Closed-form bounds for a C₂₄H₁₈ hydrocarbon with four hexagons in the Hubbard model

The molecule is C₂₄H₁₈, with the SMILES C(=Cc1cccc2ccccc12)c1cccc(-c2ccccc2)c1. Its 24 carbons, numbered in that order, have one π orbital each, and the 27 bonds are 1–2–…–12, 13–14–…–23, 1–13, 3–12, 7–12, 13–24, 17–24 and 18–23. The Hamiltonian is H = −t Σ hᵢⱼ + U Σ nᵢ↑nᵢ↓, where hᵢⱼ = Σσ (c†ᵢσ cⱼσ + h.c.) hops along a bond. Here t = 1 and U = 1, so energies are in units of t.

We bracket E₀, the lowest energy of this finite lattice model with 24 π electrons, from the bond graph and its spectrum. Working figures are rounded, while bounds come from interval arithmetic.

Bounds are rounded outwards (lower ones down, upper ones up), and working figures to the nearest. Gaps and percentages come from the printed bounds, and a percentage after “at least” is rounded down.

The graph is bipartite, with the 12 atoms 1, 3, 5, 7, 9, 11, 14, 16, 18, 20, 22 and 24 on one sublattice and 12 on the other, so by Lieb's theorem the ground state has spin 0. Its adjacency matrix A has no zero eigenvalues, and the eigenvalues are ±x, where y = x² solves y¹² − 27y¹¹ + 315y¹⁰ − … + 144 = 0. So x = 2.38113, 2.30477, 1.99659, 1.73205, 1.52488, 1.36899, 1.18745, 1 (twice), 0.86150, 0.71246 and 0.41558. Dropping the repulsion gives E₀ ≥ −2Σx ≥ −32.971.

Langer and Mattis's bound splits H − 6 by spin, into two copies of Tσ + 0.25Σsᵢ(nᵢσ − ½), where Tσ is one spin's hopping and sᵢ = 2nᵢ,−σ − 1 = ±1 is conserved. With s the diagonal matrix of those signs, each is at least −½tr√(A² + 0.0625 − 0.25(As + sA)). Changing sign on one sublattice reverses only the last term, so by concavity it can be dropped:
E₀ ≥ 6 − tr√(A² + 0.0625) ≈ 6 − 2(2.3942 + 2.3183 + 2.0122 + 1.7500 + 1.5452 + 1.3916 + 1.2135 + 2×1.0308 + 0.8970 + 0.7550 + 0.4850) = −27.6472, and the certified bound is E₀ ≥ −27.648.

Counting closed walks avoids the eigenvalues. From tr A² = 54, Jensen's inequality gives E₀ ≥ 6 − 24√(9/4 + 0.0625) ≥ −30.497. The graph has 27 bonds, 36 two-bond paths, 48 three-bond paths, six three-armed stars and four 6-cycles, so tr A⁴ = 2×27 + 4×36 = 198 and tr A⁶ = 2×27 + 12×36 + 6×48 + 12×6 + 12×4 = 894. The Gauss rule with these moments of y = x² has nodes at the roots of 51y² − 299y + 252, 1.0204 and 4.8423, with weights 16.2787 and 7.7213. It can only overestimate √(y + 0.0625), whose fourth derivative is negative, so E₀ ≥ −28.041, which recovers 86% of the 2.849 that Jensen lost.

From above, the free determinant has double occupancy 1/4 on each atom, so E₀ ≤ 6 − 2Σx ≤ −26.970.

The free determinant Φ can also be mixed with Σ(nᵢ↑ − ½)(nᵢ↓ − ½)Φ. Φ's bond orders pᵢⱼ = (sign A)ᵢⱼ run from 0.369 on 17–18 to 0.807 on 1–2. Before rounding, they have Σp⁴ = 4.369 over all pairs and Σp³ = 6.566 over bonds. By Wick's theorem the new state has norm² v = (24 + 2×4.369)/16 = 2.046, and lies (32.971 + 2×6.566)/(4v) = 5.633 above Φ. This two-state mixture has about −26.971 + 2.8165 − √(2.8165² + v), and gives E₀ ≤ −27.313.

With the two-state mixture, −27.648 ≤ E₀ ≤ −27.313, a gap of 1.2% of that state's binding energy from separate atoms. A matrix-product state of bond dimension 200 reaches −27.363, so at least 14% of that gap is on the upper side. Redoing the closed-form constructions at other U gives:

U | E₀ ≥ | ≤ free determinant | ≤ two-state mixture | gap to the best of these
0.25 | −31.515 | −31.470 | −31.493 | 0.070%
0.5 | −30.144 | −29.970 | −30.060 | 0.28%
2 | −23.512 | −20.970 | −22.168 | 6.1%
3 | −20.279 | −14.970 | −17.287 | 17%
4 | −17.717 | −8.970 | −12.531 | 41%